Bounds from closed walks for the Hubbard model on a two-dimensional net with 14-rings and six sites per cell at n = 1

Spin-½ electrons move on an infinite two-dimensional lattice with sites A, B, C, D, E and F in each cell. Each cell's bonds, with the far end's cell offset in brackets, are of three types:
  α: A–C, C–E, D–B(0,1), B–F(1,1), with t = 1
  β: A–D, E–F, with t = 1
  γ: B–C, with t = 0.5
Coordination numbers are 2 for A, D, E and F, and 3 for B and C.

  H = −Σ_bonds t T_ij + Σ_sites U d_i,

with T_ij = Σ_σ (c†_iσ c_jσ + h.c.), n_i = n_i↑ + n_i↓ and d_i = n_i↑ n_i↓. Here U = 4. There is n = 1 electron per site, and e is the ground-state energy per site. What do closed walks prove about e and ⟨d⟩?

Bounds are rounded outwards (lower ones down, upper ones up). Gaps come from the printed bounds, as does the percentage after “at least”, which is rounded down.

The Langer–Mattis bound. The lattice is bipartite, with A, B and E on one side and C, D and F on the other, so averaging over particle–hole conjugation makes every ⟨n_iσ⟩ = ½. Then b_iσ = (2n_i,−σ − 1)c_iσ has {b, b†} = 1 and ⟨{c, b†}⟩ = 0, so c and b obey Pauli's principle as two orbitals would. Since d = (c†b + b†c)/4 + n_σ/2, H is quadratic in them apart from U/4 per site, and a level ε of the hopping matrix gives the block [[ε, 0.5], [0.5, 0]] for each spin. Filling the negative levels gives
  e ≥ 1 − avg √(ε² + 1),
where avg is the mean over that matrix's spectrum. The Fermi sea in a staggered magnetic field ±Δ has ⟨d_i⟩ = ¼ − m_i², m_i being its staggered shift of ⟨n_i↑⟩. With |U|m² ≥ 2Δm − Δ²/|U|,
  e ≤ 1 + Δ²/4 − avg √(ε² + Δ²).

At wave vector k the levels solve ε⁶ − 6.25ε⁴ + (9.5 − cos k₂ − cos(k₁ + k₂))ε² − 2.25 + cos k₂ + cos(k₁ + k₂) − 2 cos(k₁ + 2k₂) = 0. Let w count the walks of j steps to each site, weighted by the product of their t. Then Σw², averaged over the start, is M_2j = avg ε^2j.
  From A (and likewise D, E and F), by j:
    1: 1 on C, D. Σw² = 2.
    2: 2 on A; 1 on E, B(0,1); 0.5 on B. Σw² = 6.25.
    3: 3.25 on C; 3 on D; 1 on F, F(1,2); 0.5 on D(0,−1), C(0,1), F(1,1). Σw² = 22.3125.
    4: 6.25 on A; 4.25 on E, B(0,1); 2.625 on B; 1 on B(−1,−1), E(1,2); 0.5 on A(0,−1), A(0,1), E(0,1), E(1,1). Σw² = 85.078125.
    5: 11.8125 on C; 10.5 on D; 5.25 on F, F(1,2); 3.125 on D(0,−1), C(0,1), F(1,1); 1 on D(−1,−2), C(1,2); 0.5 on C(−1,−1), C(0,−1), D(0,1), F(0,1), C(1,1). Σw² = 86389/256.
  From B (and likewise C), by j:
    1: 1 on D(0,−1), F(1,1); 0.5 on C. Σw² = 2.25.
    2: 2.25 on B; 1 on A(0,−1), E(1,1); 0.5 on A, E. Σw² = 7.5625.
    3: 3.25 on D(0,−1), F(1,1); 2.125 on C; 1 on C(0,−1), C(1,1); 0.5 on D, F. Σw² = 28.140625.
    4: 7.5625 on B; 4.25 on A(0,−1), E(1,1); 2.625 on A, E; 1 on E(0,−1), A(1,1); 0.5 on B(−1,−1), B(0,−1), B(0,1), B(1,1). Σw² = 28185/256.
    5: 11.8125 on D(0,−1), F(1,1); 9.03125 on C; 5.5 on C(0,−1), C(1,1); 3.125 on D, F; 1 on F(0,−1), D(1,1); 0.5 on D(−1,−2), D(0,−2), D(1,0), F(1,0), F(1,2), F(2,2); 0.25 on C(−1,−1), C(0,1). Σw² ≈ 444.29.
Carried on to j = 6, this gives M_2 = (4 × 2 + 2 × 2.25)/6 = 25/12, M_4 = (4 × 6.25 + 2 × 7.5625)/6 = 6.6875, M_6 = 4657/192, M_8 = 23915/256, M_10 ≈ 373.07 and M_12 ≈ 1526.6. Numbers marked ≈ are rounded from exact fractions, which the later steps use.

In x = ε², the square root has negative even derivatives and positive odd ones. So Gauss's quadrature overestimates its mean, and Radau's, with an extra node at x = 0, underestimates it.
  One Gauss node, at M_2: e ≥ 1 − √(25/12 + 1) ≥ −0.7560.
  One Radau node, at M_4/M_2 = 3.21 with weight M_2²/M_4 = 625/963, and Δ = 1.6: 1 + 0.64 − (338/963) × 1.6 − (625/963)√(3.21 + 2.56) gives e ≤ −0.4805.
More nodes are zeros of the orthogonal polynomials P_(j+1) = εP_j − a_j P_(j−1), with a_j = 25/12, 169/150, 5019/4225, 334200/282737, ≈1.1711, ≈1.1669. An equation with ≈ has rounded coefficients, and the nodes solve the exact one. Each sum is of weight × square root, and its bound is certified from unrounded values.
  Gauss, to M_6: 676x² − 2973x + 1673 = 0 at 0.66254 and 3.73539; 0.53763 × 1.28940 + 0.46237 × 2.17610 ≈ 1.69938, so e ≥ −0.6994.
  Radau, to M_8, Δ = 1.5: 6692x² − 37341x + 41953 = 0 at 1.55919 and 4.02075; 0.21243 × 1.50000 + 0.44009 × 1.95171 + 0.34748 × 2.50415 ≈ 2.04772, so e ≤ −0.4852.
  Gauss, to M_10: 26736x³ − 180496x² + 305313x − 77489 = 0 at 0.30698, 2.25242 and 4.19165; 0.35776 × 1.14323 + 0.37053 × 1.80345 + 0.27171 × 2.27852 ≈ 1.69633, so e ≥ −0.6964.
  Radau, to M_12, Δ = 1.5: x³ − 7.918x² + 17.931x − 10.214 ≈ 0 at 0.86205, 2.75456 and 4.30136; 0.15215 × 1.50000 + 0.31239 × 1.76410 + 0.31625 × 2.23709 + 0.21921 × 2.55956 ≈ 2.04787, so e ≤ −0.4853.
Walks of 16, 24 or 32 steps give −0.6961 ≤ e ≤ −0.4853, in <0.1 s. By Radau's rule the lower formula is at most −0.6960.

Anderson's bound instead spreads one cell of H − μN over equivalent terms of an operator h on the sites A00 B00 C00 D00 E00 F00, numbered from 1, and takes its lowest level over all particle numbers. Sites are named by position, so B10 is site B of cell (1,0). The best weights, at μ = 2, round to
  h = −4(T_13 + T_35)/2 − 2(T_14 + T_56)/2 − 0.5 T_23 + 13.59(d_1 + d_5)/2 + 2.41(d_4 + d_6)/2 − 0.29 d_2 + 8.29 d_3 − 6.79(n_1 + n_5)/2 − 1.21(n_4 + n_6)/2 + 0.15 n_2 − 4.15 n_3.
With 0, 1, 2, … electrons the lowest levels are about 0.00, −6.72, −11.70, −14.29, −15.50, −15.975, −15.971, −15.965, −15.49, −14.29, −11.69, −6.71, 0.00. The proved minimum gives e ≥ [−15.9746 + 2 × 6]/6 ≥ −0.6625. A separate certificate, not shown, has less rounded coefficients, and its own minimum over all particle numbers gives −0.6619.
Below, U varies, and the best bounds' gap is relative to |upper bound|.
U | Langer–Mattis | cluster | upper bound | gap
1 | −1.0842 | −1.1667 | −1.0438 | 3.9%
2 | −0.9231 | −0.9654 | −0.8034 | 15%
4 | −0.6961 | −0.6619 | −0.4853 | 36%
8 | −0.4467 | −0.3639 | −0.2556 | 42%
16 | −0.2487 | −0.1842 | −0.1295 | 42%
The cluster is better at U = 4, 8 and 16. At large U the two formulas tend to −(25/6)/|U| and −(25/12)/|U|.

At U = 4, a matrix-product state of bond dimension 120 on independent strips improves the upper bound to −0.5591, so at least 35% of the gap between the two 32-step bounds lies on the upper side. Thus −0.6619 ≤ e ≤ −0.5591. The lower bound comes from the separate certificate for the cluster. Since e is concave in U with slope ⟨d⟩, the chord to U = 8 gives ⟨d⟩ ≥ (−0.3639 + 0.5591)/4 ≥ 0.048, and that to U = 1 gives ⟨d⟩ ≤ (−0.5591 + 1.0842)/3 ≤ 0.176. Uncertified, the lower formula's slope is 0.090, and the best trial state has 0.097.